Which occupied and virtual blocks of T1 and T2 matter: 6 electrons in 5 orbitals of the molecule B=NO with its O–H5 bond stretched to 1.35 Å

The molecule BH₂NO (SMILES B=NO), with its O–H5 bond stretched from 0.97 to 1.35 Å. Bond lengths in Å: N–O 1.36. We keep 6 electrons in 5 localized RHF/cc-pVDZ orbitals, and freeze the other 16. Filled in the mean field: 1 = sp(O), 2 = σ(N–O), 3 = σ(O–H5). Empty: 4 = σ*(O–H5), 5 = σ*(N–O).

H = Σ h_pq E_pq + ½ Σ (pq|rs)(E_pq E_rs − δ_qr E_ps), where E_pq = a_p†a_q + b_p†b_q, and a and b annihilate up and down electrons. Our bounds are for this finite model, defined by these rounded integrals, with h_pq = h_qp, (pq|rs) = (qp|rs) = (rs|pq) and all others zero. Repulsion integrals under 15 were replaced by their mean field. All energies are in millihartree.
h11 = −4022, h22 = −3881, h33 = −3432, h44 = −2598, h55 = −2903, h12 = −326, h13 = −295, h14 = −11, h15 = 81, h23 = −211, h24 = 23, h25 = 564, h34 = −717, h35 = 48, h45 = −16
(11|11) = 893, (11|22) = 555, (11|33) = 568, (11|44) = 498, (11|55) = 593, (22|22) = 814, (22|33) = 498, (22|44) = 427, (22|55) = 757, (33|33) = 678, (33|44) = 598, (33|55) = 504, (44|44) = 604, (44|55) = 435, (55|55) = 761
(12|12) = 32, (13|13) = 52, (14|14) = 47, (15|15) = 58, (23|23) = 26, (24|24) = 15, (25|25) = 211, (34|34) = 185, (35|35) = 22, (45|45) = 17
(11|14) = −31, (11|15) = 43, (11|24) = −32, (11|25) = −177, (11|34) = 199, (11|35) = 24, (11|45) = 44, (22|12) = 48, (22|14) = −18, (22|15) = −75, (22|23) = 31, (22|25) = −17, (22|34) = 146, (22|35) = −28, (33|13) = 61, (33|14) = 47, (33|23) = 26, (33|24) = 18, (33|25) = −125, (33|34) = 88, (33|35) = −15, (44|13) = 35, (44|14) = 38, (44|24) = 16, (44|25) = −101, (55|12) = 30, (55|15) = −55, (55|23) = 22, (55|25) = −19, (55|34) = 156, (55|35) = −20
(12|13) = −18, (12|14) = −20, (12|15) = −37, (12|25) = −26, (13|14) = 47, (13|15) = 23, (13|34) = 15, (14|15) = 23, (23|24) = 15, (23|34) = 16, (23|35) = −21, (23|45) = −17, (24|35) = −15, (25|34) = −72, (35|45) = 17

We want the energy E of the lowest singlet to within 0.2, using only some blocks of the three-index conditions. A block takes each factor from one class of the mean field's orbitals: occupied (o), {1,2,3}; virtual (v), {4,5}. The variational 2-RDM (two-electron reduced density matrix) lower bound, or bootstrap, is a semidefinite program. Its unknowns are the one- and two-body moments (expectation values), and it minimizes ⟨H⟩ under conditions that the true state meets. The moments that it finds, the minimizer, need not be those of any state. They can be taken real, and averaged over spin rotations. We start with the sum rules ⟨N⟩ = 6, ⟨E_pq N⟩ = 6⟨E_pq⟩ and ⟨S²⟩ = 0, and with ⟨O†O⟩ ≥ 0 for every O that removes two electrons (the P condition), adds two (Q) or moves one (G). At each step we try further conditions, shortlist them, and from that list keep the cheapest that meets the target, or else the cheapest that gains at least half as much as the best. A new block can be a matrix of its own, or share one with other blocks, which adds the entries between them. If it joins the last matrix that we kept, we count only the rise in cost.

For orbital 1, say, α1 = a1†a1, β1 = b1†b1, α1′ = 1 − α1, n1 = E11, m1 = 2 − n1, S1 is its spin, and z1 and d1 project on zero and double occupation. A configuration lists the number of electrons in each orbital. The upper bound comes from a trial state, here the lowest singlet eigenvector, at −14087.530. Its main configurations, with their weights rounded down, are 22200 94.7%, 22020 3.1%, 20202 1.0%, 21111 0.31%, 12120 0.19%, 22110 0.14%. Numbers are computed in floating point unless they are called proved. Proved bounds are rounded outwards. Unproved energies and gains can be off by 1 in their last digit, as we round them so that they add up. Working uses the printed numbers, an expectation value given without working uses the unrounded moments, and a 0 may be a small number rounded.

Step 1. P, Q and G give −14090.189, which leaves a gap of 2.659. We show a few of the moments, rounded, in units of 10⁻⁴. We mostly pick ones that differ a lot from the trial state's, or that a test below depends on.
moment | meaning | trial state | minimizer
d5 | σ*(N–O) doubly occupied | 121 | 136
m2n4 | holes in σ(N–O) times electrons in σ*(O–H5) | 61 | 127
n4n5 | electrons in σ*(O–H5) times electrons in σ*(N–O) | 58 | 144
S3·S5 | spin correlation of σ(O–H5) and σ*(N–O) | 8 | 16
E52² | a pair from σ(N–O) to σ*(N–O) | −2055 | −2129
E32E54 | electrons from σ(N–O) to σ(O–H5) and from σ*(O–H5) to σ*(N–O) | 271 | 378
E42E53 | electrons from σ(N–O) to σ*(O–H5) and from σ(O–H5) to σ*(N–O) | −19 | 216
Against the trial state, the minimizer changes the terms of H that move no electrons by +3.97. Among the others, it saves most on moving two electrons from σ(N–O) and σ(O–H5) to σ*(O–H5) and σ*(N–O) (−2.17), then a pair from σ(N–O) to σ*(N–O) (−1.57), then a pair from σ(O–H5) to σ*(O–H5) (−0.97).
With K = n4 + n5 electrons excited, ⟨K(K − 1)⟩/⟨K⟩ would be 1 for double excitations alone. It is 1.03 in the trial state and 1.19 in the minimizer, whose excitations come in larger bunches.

To find the numbered tests, we scan thousands of simple three-index inequalities at the minimizer, and pick a few that it breaks, favouring short ones with a large estimated gain.

Erdahl's T2 condition is ⟨O†O + OO†⟩ ≥ 0 for any sum O of products of a creator followed by two annihilators. The three-body terms cancel.
(1) This tests the amplitude for moving two electrons from σ(N–O) and σ*(O–H5) to σ(O–H5) and σ*(N–O) with the T2 operators u = b5†a2a5, v = b5†a3a4 and w = b4†a3a5, writing (u,v) for ⟨u†v + vu†⟩.
(u,u) = ⟨α2α5β5′ + α2′α5′β5⟩ = ⟨½ n5 − d5 + ⅔ S2·S5⟩ = ½(296) − 136 + ⅔(−17) ≈ 0.7
(v,v) = ⟨α3α4β5′ + α3′α4′β5⟩ = ⟨½ n4 − ¼ m3n4 + ¼ m3n5 − ¼ n4n5 + ⅓ S3·S4 + ⅓ S3·S5 + ⅓ S4·S5⟩ = ½(792) − ¼(1441) + ¼(124) − ¼(144) + ⅓(−27) + ⅓(16) + ⅓(−18) ≈ 21.1
(w,w) = ⟨α3β4′α5 + α3′β4α5′⟩ = ⟨½ n5 + ¼ m3n4 − ¼ m3n5 − ¼ n4n5 + ⅓ S3·S4 + ⅓ S3·S5 + ⅓ S4·S5⟩ = ½(296) + ¼(1441) − ¼(124) − ¼(144) + ⅓(−27) + ⅓(16) + ⅓(−18) ≈ 432
(u,v) = ⟨a2†a5†a4a3⟩ = ⟨⅙ E23E54 − ⅙ E53E24⟩ = ⅙(18) − ⅙(21) = −0.5
(u,w) = ⟨−a3†b5†b4a2⟩ = ⟨−⅓ E32E54 − ⅙ E52E34⟩ = −⅓(378) − ⅙(−312) = −74
(v,w) = ⟨−a5†b5†b4a4⟩ = ⟨−½ E54²⟩ = −½(90) = −45
For O = 7u + 2v + w, (O,O) = 49(0.7) + 4(21.1) + 432 + 28(−0.5) + 14(−74) + 4(−45) ≈ −679, which is impossible. The trial state gives 158.

(2) This tests the amplitude for moving two electrons from σ(N–O) and σ*(O–H5) to σ(O–H5) and σ*(N–O) with the T2 operators u = E53a5, v = n5a3 and w = E52a4.
(u,u) = ⟨n5 − d5 − 2 S3·S5⟩ = 296 − 136 − 2(16) = 128
(v,v) = ⟨n5 + 2 d5⟩ = 296 + 2(136) = 568
(w,w) = ⟨n4 − ½ m2n4 + ½ m2n5 − ½ n4n5 − 2 S2·S5⟩ = 792 − ½(127) + ½(521) − ½(144) − 2(−17) = 951
(u,v) = ⟨−½ n5 − d5⟩ = −½(296) − 136 = −284
(u,w) = ⟨½ E32E54⟩ = ½(378) = 189
(v,w) = ⟨½ E52E34⟩ = ½(−312) = −156
For O = 9u + 4v − w, (O,O) = 81(128) + 16(568) + 951 + 72(−284) − 18(189) − 8(−156) = −2195, which is impossible. The trial state gives 634.

T1 is like T2, but for products of three annihilators.
A condition's cost is its number of Lagrange multipliers: one for an equation or inequality, and r(r + 1)/2 for each spin block with r rows, which makes 1000 for P, Q and G. Its least eigenvalue is that of its matrix at the current minimizer, in the moments' units, with a row for each distinct product of operators. Its gain is the rise in the bound when we add it and solve again.
condition | cost | least eigenvalue | gain
T1 on ooo | 37 | 9486 | 0.000
T1 on oov | 192 | −18 | 0.667
T1 on ovv | 84 | −17 | 0.605
T1 on vvv | 3 | 9501 | 0.000
T2 on o†oo | 423 | −0.98 | 0.005
T2 on o†ov | 837 | −20 | 0.958
T2 on o†vv | 84 | 9482 | 0.000
T2 on v†oo | 192 | 9468 | 0.000
T2 on v†ov | 378 | −26 | 1.020
T2 on v†vv | 39 | −0.05 | 0.000
We keep T1 on ovv, and the gap falls to 2.054.

Step 2.
moment | meaning | trial state | minimizer
m2n4 | holes in σ(N–O) times electrons in σ*(O–H5) | 61 | 167
n4n5 | electrons in σ*(O–H5) times electrons in σ*(N–O) | 58 | 206
S4·S5 | spin correlation of σ*(O–H5) and σ*(N–O) | −18 | −27
E42E53 | electrons from σ(N–O) to σ*(O–H5) and from σ(O–H5) to σ*(N–O) | −19 | 191
E53E45 | electrons from σ(O–H5) to σ*(N–O) and from σ*(N–O) to σ*(O–H5) | 2 | −28
⟨K(K − 1)⟩/⟨K⟩ is 1.29, against 1.03 in the trial state.

(3) This tests the amplitude for moving two electrons from σ(N–O) and σ*(O–H5) to σ(O–H5) and σ*(N–O) with the T2 operators u = E35a2, v = E45a2 and w = E32a2.
(u,u) = ⟨m2 − ½ m2m3 − ½ m2n5 + ½ m3n5 − 2 S3·S5⟩ = 266 − ½(127) − ½(500) + ½(155) − 2(15) = 0
(v,v) = ⟨n5 + ½ m2n4 − ½ m2n5 − ½ n4n5 − 2 S4·S5⟩ = 290 + ½(167) − ½(500) − ½(206) − 2(−27) = 74.5
(w,w) = ⟨½ m3 + z2 − ½ m2m3⟩ = ½(738) + 113 − ½(127) = 418.5
(u,v) = ⟨½ E43m2 + E53E45⟩ = ½(−4) + (−28) = −30
(u,w) = ⟨−½ E52m2 + ½ E53E32⟩ = −½(11) + ½(4) = −3.5
(v,w) = ⟨½ E32E54⟩ = ½(366) = 183
For O = 2u + 2v − w, (O,O) = 4(0) + 4(74.5) + 418.5 + 8(−30) − 4(−3.5) − 4(183) = −241.5, which is impossible. The trial state gives 243.

(4) This tests the amplitude for moving an electron from σ(O–H5) to σ*(O–H5) with the T2 operators u = b5†a4a5, v = b2†a2a4 and w = b5†a3a5.
(u,u) = ⟨α4α5β5′ + α4′α5′β5⟩ = ⟨½ n5 − d5 + ⅔ S4·S5⟩ = ½(290) − 127 + ⅔(−27) = 0
(v,v) = ⟨α2β2′α4 + α2′β2α4′⟩ = ⟨½ m2 − z2 + ⅔ S2·S4⟩ = ½(266) − 113 + ⅔(12) = 28
(w,w) = ⟨α3α5β5′ + α3′α5′β5⟩ = ⟨½ n5 − d5 + ⅔ S3·S5⟩ = ½(290) − 127 + ⅔(15) = 28
(u,v) = ⟨a2†b5†b2a5⟩ = ⟨−⅔ S2·S5⟩ = −⅔(−17) ≈ 11.3
(u,w) = ⟨a4†a3α5 − a4†a3β5⟩ = ⟨−⅙ E43n5 − ⅓ E53E45⟩ = −⅙(−2) − ⅓(−28) ≈ 9.7
(v,w) = 0
For O = 5u − 2v − w, (O,O) = 25(0) + 4(28) + 28 − 20(11.3) − 10(9.7) + 4(0) = −183, which is impossible. The trial state gives 44.

From here on we list a block on its own only if its least eigenvalue is negative, and among the six lowest for single blocks. We try only a few shared matrices: up to five that add a block to the last matrix that we kept and, from step 3, up to two that pair new blocks of the other type, T1 or T2. Where there are more to choose from, we compare their least eigenvalues, and favour low ones. We solve with 12 conditions, and list 8.
condition | cost | least eigenvalue | gain
T1 on oov | 192 | −19 | 0.283
T2 on o†oo | 423 | −2.9 | 0.029
T2 on o†ov | 837 | −19 | 0.462
T2 on v†ov | 378 | −15 | 0.420
T2 on v†vv | 39 | −0.51 | 0.001
T1 on ovv and ooo in one matrix | 136 | −13 | 0.612
T1 on ovv and oov in one matrix | 426 | −24 | 0.717
T1 on ovv and vvv in one matrix | 27 | −1.4 | 0.019
The last addition has raised the gain of T2 on o†oo from 0.005 to 0.029. We keep T1 on ovv and ooo in one matrix, and the gap falls to 1.442.

Step 3.
moment | meaning | trial state | minimizer
m2m3 | holes in σ(N–O) times holes in σ(O–H5) | 55 | 90
m2n4 | holes in σ(N–O) times electrons in σ*(O–H5) | 61 | 116
n4n5 | electrons in σ*(O–H5) times electrons in σ*(N–O) | 58 | 134
E43n4 | an electron from σ(O–H5) to σ*(O–H5), times electrons in σ*(O–H5) | 109 | 132
E52E43 | electrons from σ(N–O) to σ*(N–O) and from σ(O–H5) to σ*(O–H5) | 977 | 1084

T2′ extends T2 by letting each of its two squares add its own single annihilators, on any of the same orbitals, to O.
(5) This tests the amplitude for moving an electron from σ(O–H5) to σ*(O–H5) with the T2′ operators u = E35a2, v = E45a2 and w = a2E23.
(u,u) = ⟨m2 − ½ m2m3 − ½ m2n5 + ½ m3n5 − 2 S3·S5⟩ = 266 − ½(90) − ½(493) + ½(113) − 2(15) = 1
(v,v) = ⟨n5 + ½ m2n4 − ½ m2n5 − ½ n4n5 − 2 S4·S5⟩ = 294 + ½(116) − ½(493) − ½(134) − 2(−24) = 86.5
(w,w) = ⟨m2 − z2 − 2 S2·S3⟩ = 266 − 111 − 2(−21) = 197
(u,v) = ⟨½ E43m2 + E53E45⟩ = ½(−9) + (−26) = −30.5
(u,w) = ⟨E23E53⟩ = 11
(v,w) = ⟨E23E54⟩ = 12
For O = 10u + 3v − w, (O,O) = 100(1) + 9(86.5) + 197 + 60(−30.5) − 20(11) − 6(12) = −1046.5, which is impossible. The trial state gives 1262.

(6) This tests the amplitude for moving an electron from σ(O–H5) to σ*(O–H5) with the T2 operators u = b3†a3a4, v = b4†a3a4 and w = b5†a4a5.
(u,u) = ⟨α3β3′α4 + α3′β3α4′⟩ = ⟨½ m3 − z3 + ⅔ S3·S4⟩ = ½(733) − 334 + ⅔(−27) = 14.5
(v,v) = ⟨α3α4β4′ + α3′α4′β4⟩ = ⟨½ n4 − d4 + ⅔ S3·S4⟩ = ½(783) − 363 + ⅔(−27) = 10.5
(w,w) = ⟨α4α5β5′ + α4′α5′β5⟩ = ⟨½ n5 − d5 + ⅔ S4·S5⟩ = ½(294) − 129 + ⅔(−24) = 2
(u,v) = ⟨b4†b3α3′ − b4†b3α4⟩ = ⟨−½ E43n4 + ½ E43m3⟩ = −½(132) + ½(110) = −11
(u,w) = ⟨a3†b5†b3a5⟩ = ⟨−⅔ S3·S5⟩ = −⅔(15) = −10
(v,w) = ⟨a5†b4†b5a3⟩ = ⟨⅙ E43n5 + ⅓ E53E45⟩ = ⅙(−14) + ⅓(−26) = −11
For O = u + v + w, (O,O) = 14.5 + 10.5 + 2 + 2(−11) + 2(−10) + 2(−11) = −37, which is impossible. The trial state gives 9.3.

We solve with 12 conditions, and list 8.
condition | cost | least eigenvalue | gain
T1 on oov | 192 | −4.2 | 0.025
T2 on o†oo | 423 | −0.11 | 0.001
T2 on o†ov | 837 | −5.1 | 0.124
T2 on v†ov | 378 | −8.4 | 0.110
T1 on ovv, ooo and oov in one matrix | 576 | −22 | 0.704
T1 on ovv, ooo and vvv in one matrix | 43 | −6.1 | 0.109
T2 on o†ov and v†ov in one matrix | 2295 | −17 | 0.715
T2 on v†ov and v†vv in one matrix | 633 | −16 | 0.268
The last addition has cut the gain of T1 on oov from 0.283 to 0.025. We keep T1 on ovv, ooo and oov in one matrix, and the gap falls to 0.738.

Step 4.
moment | meaning | trial state | minimizer
d5 | σ*(N–O) doubly occupied | 121 | 126
m1n4 | holes in sp(O) times electrons in σ*(O–H5) | 78 | 101
n4n5 | electrons in σ*(O–H5) times electrons in σ*(N–O) | 58 | 89
E52E34 | electrons from σ(N–O) to σ*(N–O) and from σ*(O–H5) to σ(O–H5) | −275 | −288
E52E43 | electrons from σ(N–O) to σ*(N–O) and from σ(O–H5) to σ*(O–H5) | 977 | 1015
Against the trial state, the minimizer changes the terms of H that move no electrons by +1.69. Among the others, it saves most on moving two electrons from σ(N–O) and σ(O–H5) to σ*(O–H5) and σ*(N–O) (−0.55), then a pair from σ(N–O) to σ*(N–O) (−0.41), then a pair from sp(O) to σ*(N–O) (−0.34).

(7) This tests the amplitude for moving two electrons from σ(N–O) and σ*(O–H5) to σ(O–H5) and σ*(N–O) with the T2 operators u = b5†a4a5, v = b4†a3a4 and w = b2†a3a5.
(u,u) = ⟨α4α5β5′ + α4′α5′β5⟩ = ⟨½ n5 − d5 + ⅔ S4·S5⟩ = ½(284) − 126 + ⅔(−18) = 4
(v,v) = ⟨α3α4β4′ + α3′α4′β4⟩ = ⟨½ n4 − d4 + ⅔ S3·S4⟩ = ½(772) − 359 + ⅔(−27) = 9
(w,w) = ⟨β2′α3α5 + β2α3′α5′⟩ = ⟨½ m3 − ¼ m2m3 + ¼ m2n5 − ¼ m3n5 + ⅓ S2·S3 + ⅓ S2·S5 + ⅓ S3·S5⟩ = ½(723) − ¼(65) + ¼(482) − ¼(80) + ⅓(−17) + ⅓(−17) + ⅓(10) ≈ 438
(u,v) = ⟨a5†b4†b5a3⟩ = ⟨⅙ E43n5 + ⅓ E53E45⟩ = ⅙(−5) + ⅓(−3) ≈ −1.8
(u,w) = ⟨−a3†b5†b2a4⟩ = ⟨−⅙ E32E54 − ⅓ E52E34⟩ = −⅙(282) − ⅓(−288) = 49
(v,w) = ⟨−a5†b4†b2a4⟩ = ⟨−⅙ E52n4 − ⅓ E42E54⟩ = −⅙(−38) − ⅓(4) = 5
For O = 8u + 2v − w, (O,O) = 64(4) + 4(9) + 438 + 32(−1.8) − 16(49) − 4(5) ≈ −132, which is impossible. The trial state gives 59.

We solve with 10 conditions, and list 5.
condition | cost | least eigenvalue | gain
T2 on o†ov | 837 | −1.3 | 0.092
T2 on v†ov | 378 | −3.0 | 0.053
T1 on ovv, ooo, oov and vvv in one matrix | 79 | −3.7 | 0.117
T2 on o†ov and v†ov in one matrix | 2295 | −4.9 | 0.215
T2 on o†ov and v†oo in one matrix | 1785 | −3.9 | 0.200
We keep T1 on ovv, ooo, oov and vvv in one matrix, and the gap falls to 0.621.

Step 5.
moment | meaning | trial state | minimizer
d5 | σ*(N–O) doubly occupied | 121 | 126
z2 | σ(N–O) empty | 108 | 110
m1n4 | holes in sp(O) times electrons in σ*(O–H5) | 78 | 98
n4n5 | electrons in σ*(O–H5) times electrons in σ*(N–O) | 58 | 80
E52E43 | electrons from σ(N–O) to σ*(N–O) and from σ(O–H5) to σ*(O–H5) | 977 | 1012

(8) This tests the amplitude for moving an electron from sp(O) to σ(N–O) with the T2 operators u = b5†a4a5, v = b2†a2a4 and w = b1†a2a4.
(u,u) = ⟨α4α5β5′ + α4′α5′β5⟩ = ⟨½ n5 − d5 + ⅔ S4·S5⟩ = ½(285) − 126 + ⅔(−18) = 4.5
(v,v) = ⟨α2β2′α4 + α2′β2α4′⟩ = ⟨½ m2 − z2 + ⅔ S2·S4⟩ = ½(260) − 110 + ⅔(10) ≈ 26.7
(w,w) = ⟨β1′α2α4 + β1α2′α4′⟩ = ⟨½ m2 − ¼ m1m2 + ¼ m1n4 − ¼ m2n4 + ⅓ S1·S2 + ⅓ S1·S4 + ⅓ S2·S4⟩ = ½(260) − ¼(19) + ¼(98) − ¼(74) + ⅓(−5) + ⅓(−3) + ⅓(10) ≈ 132
(u,v) = ⟨a2†b5†b2a5⟩ = ⟨−⅔ S2·S5⟩ = −⅔(−17) ≈ 11.3
(u,w) = ⟨a2†b5†b1a5⟩ = ⟨⅙ E21n5 + ⅓ E51E25⟩ = ⅙(91) + ⅓(−49) ≈ −1.2
(v,w) = ⟨b2†b1α2′ − b2†b1α4⟩ = ⟨½ m2E21 − ⅓ E21n4 − ⅙ E41E24⟩ = ½(34) − ⅓(−6) − ⅙(4) ≈ 18.3
For O = 12u − 6v + w, (O,O) = 144(4.5) + 36(26.7) + 132 − 144(11.3) + 24(−1.2) − 12(18.3) ≈ −134, which is impossible. The trial state gives 77.

We solve with 8 conditions, and list 4.
condition | cost | least eigenvalue | gain
T2 on o†ov | 837 | −1.4 | 0.089
T2 on v†ov | 378 | −2.4 | 0.048
T2 on o†ov and v†oo in one matrix | 1785 | −3.6 | 0.217
T2 on o†ov and v†ov in one matrix | 2295 | −3.5 | 0.186
We keep T2 on o†ov and v†oo in one matrix, and the gap falls to 0.404.

Step 6.
moment | meaning | trial state | minimizer
m1 | holes in sp(O) | 62 | 66
n4 | electrons in σ*(O–H5) | 759 | 767
n5 | electrons in σ*(N–O) | 278 | 283
E52² | a pair from σ(N–O) to σ*(N–O) | −2055 | −2065
E52E43 | electrons from σ(N–O) to σ*(N–O) and from σ(O–H5) to σ*(O–H5) | 977 | 1024

We solve with 8 conditions, and list 4.
condition | cost | least eigenvalue | gain
T2 on o†ov, v†oo and o†oo in one matrix | 2097 | −1.6 | 0.100
T2 on o†ov, v†oo and o†vv in one matrix | 804 | −0.53 | 0.038
T2 on o†ov, v†oo and v†ov in one matrix | 1962 | −1.1 | 0.102
T2 on o†ov, v†oo and v†vv in one matrix | 519 | −0.65 | 0.025
We keep T2 on o†ov, v†oo and v†ov in one matrix, and the gap falls to 0.302.

Step 7.
moment | meaning | trial state | minimizer
n4 | electrons in σ*(O–H5) | 759 | 765
m2m3 | holes in σ(N–O) times holes in σ(O–H5) | 55 | 49
m3n5 | holes in σ(O–H5) times electrons in σ*(N–O) | 59 | 54
E52² | a pair from σ(N–O) to σ*(N–O) | −2055 | −2062
E52E43 | electrons from σ(N–O) to σ*(N–O) and from σ(O–H5) to σ*(O–H5) | 977 | 1026
Against the trial state, the minimizer changes the terms of H that move no electrons by +0.85. Among the others, it saves most on moving two electrons from σ(N–O) and σ(O–H5) to σ*(O–H5) and σ*(N–O) (−0.65).

We solve with 6 conditions, and list 3.
condition | cost | least eigenvalue | gain
T2 on o†ov, v†oo, v†ov and o†oo in one matrix | 2853 | −1.5 | 0.090
T2 on o†ov, v†oo, v†ov and o†vv in one matrix | 1128 | −0.74 | 0.050
T2 on o†ov, v†oo, v†ov and v†vv in one matrix | 735 | −2.6 | 0.098
We keep T2 on o†ov, v†oo, v†ov and v†vv in one matrix, and the gap falls to 0.204.

We stop here, at our limit of seven steps.

These seven additions cost 5357, and fall short of the target. Leaving out each matrix in turn would lose 0.057 and 0.417. For comparison, P, Q and G would leave 0.621 with all of T1 at a cost of 875, or 0.043 with all of T2′ at a cost of 10455.

For the conditions that we kept, the Lagrange multipliers write H as a constant plus terms with nonnegative expectation values (a sum-of-squares certificate, too long to print). Rounding them and the trial state, checking in exact arithmetic and rounding the result outwards proves −14087.735 ≤ E ≤ −14087.530.
Evaluating the certificate in the trial state shows where the remaining gap is, rounded so as to add up: 0.021 in Q, 0.077 in G, 0.020 in T1 on ovv, ooo, oov and vvv in one matrix and 0.086 in T2 on o†ov, v†oo, v†ov and v†vv in one matrix. The other condition has under 0.001.